Is there a gap in a qutrit chain with the moves 00 ↔ 12 ↔ 21 and 01 ↔ 10?

Each site of an infinite chain has the states |0⟩, |1⟩, |2⟩, and H = Σhᵢ, where hᵢ acts on 2 consecutive sites as 3P₁ + P₂ + P₃, with orthogonal projectors on
P₁: 2|00⟩ − 3|12⟩ − |21⟩
P₂: |01⟩ − 2|10⟩
P₃: |20⟩
Bound Δ, the infimum of the positive spectrum over all finite defects and domain walls between zero-energy states.

All bounds are rounded outwards (lower ones down, upper ones up). The percentage width comes from the printed bounds, as does the percentage after “at least”, which is rounded down.

The moves conserve the count N(1) − N(2). Up to period 3, the repeating patterns on which no term acts are 1 and 2.

Upper bounds. H maps a finite defect in such patterns only to other shapes and positions of it, and any positive level among these is at least Δ (z is the Bloch phase per step, tried at ±1). A search of hundreds of defects for low levels gave these examples:
- …222 1 222… and …222 00 222… form a closed class, which travels in steps of 1. On it 14H = [[30+9z+9z⁻¹,−6−18z⁻¹], [−6−18z,26]]. At z = −1 the lowest level is (19 − √193)/14 ≤ 0.3649.
- …111 0 111… only hops, in steps of 1. On it 5H = 5 − 2z − 2z⁻¹. At z = 1 this is 1/5.

On 3 sites, h₁+h₂ splits the strings on which it acts into connected classes:
000 012 021 102 120 201 210: [[120,−90,−30,0,−90,0,−30], [−90,149,45,−28,0,0,0], [−30,45,15,0,0,0,0], [0,−28,0,56,0,0,0], [−90,0,0,0,205,0,45], [0,0,0,0,0,84,−28], [−30,0,0,0,45,−28,71]]/70, eigenvalues 0, 0.149, 0.583, 0.829, 1.43, …
001 010 100 112 121 211: [[74,−28,0,0,−90,−30], [−28,70,−28,0,0,0], [0,−28,116,−90,−30,0], [0,0,−90,135,45,0], [−90,0,−30,45,150,45], [−30,0,0,0,45,15]]/70, eigenvalues 0 (×2), 0.379, 1.23, 2.57, 3.82
002 122 200 212 221: [[12,−18,0,−6,0], [−18,27,0,9,0], [0,0,26,−18,−6], [−6,9,−18,30,9], [0,0,−6,9,3]]/14, characteristic polynomial x²(196x³ − 1372x² + 2691x − 1179), eigenvalues 0 (×2), 0.613, 2.57, 3.81
011 101 110: [[1,−2,0], [−2,5,−2], [0,−2,4]]/5, eigenvalues 0, 3/5, 7/5
020 (and 2 more with this spectrum): 1

A short certificate, checked exactly, is M = 0.21{h₁,h₂} + 0.4{h₂,h₃} + 0.39{h₃,h₄} + 0.3{h₁,h₃} + 0.7{h₂,h₄} + {h₁,h₄} + ΣᵢΣ_P aᵢ(P) g(P) Pᵢ ≥ 0, where h = Σg(P) P:
projector | g | a₁, a₂, a₃, a₄ | g − Σa
P₁ | 3 | 0.35, 0.8, 1, 0.77 | 0.08
P₂ | 1 | 0.1, 0.3, 0.4, 0.12 | 0.08
P₃ | 1 | 0.08, 0.43, 0.4, 0.01 | 0.08
The anticommutators have total weight 1 at each distance up to 3, as in H², and farther terms commute and have products ≥ 0. So the translates of M add up to at most H² − 0.08H, and Δ ≥ 0.08.

Lower bounds. Let εₘ be the least nonzero level of m consecutive terms with open ends. Terms more than 1 apart commute, so their products are ≥ 0, and ‖h‖ ≤ 3. Squaring the block and adding its translates, as Knabe did, then gives Δ ≥ (mεₘ − 3)/(m − 1), which no length below makes positive. More flexibly, a semidefinite program makes Σᵢⱼhᵢhⱼ/(m − |i − j|) − γΣhᵢ/m + Y⊗1 − 1⊗Y ≥ 0 on the block, where Y acts on the excited states of m − 1 terms, within each class of strings that they connect. Over all translates Y cancels and only distant products are missing, so H² ≥ γH and Δ ≥ γ.
m | largest matrix | εₘ ≥ | in the class of | unknowns in Y | γ | seconds
2 | 7 | 0.1490 | 000 | 3 | fails (≈ −0.93) | 0.02
3 | 19 | 0.1196 | 0001 | 43 | 0.169 | 0.09
4 | 51 | 0.1104 | 00011 | 456 | 0.199999 | 0.3
5 | 141 | 0.1073 | 000111 | – | not run | 0.1

What mattered at m = 4. Each version of that inequality is limited by a worst block state (uncertified), whose products at distance 0, 1, … add up to about the best γ, in units of its energy. With Y = 0 it has 31, 67, 2, <1% of its energy on successive terms, whereas Y forces equal shares.
version | % of its energy in the leading parts of h | products by distance | γ
Y = 0 | P₃: 55, P₁: 36, P₂: 9 | 1.719, −2.075, 0.007, 0.0002 | none
no products beyond distance 1 | P₂: 81, P₁: 19 | 1.385, −1.392 | none
full | P₂: 100 | 1.000, −0.800, ≈0, ≈0 | 0.199999

So 0.199999 ≤ Δ ≤ 1/5, a width of under 0.001% of the upper bound. The level ε₅ ≤ 0.1074, with 20, 67, 9, 3, 1% of its energy on successive terms, lies at least 46% below Δ: the ends put it inside the bulk gap.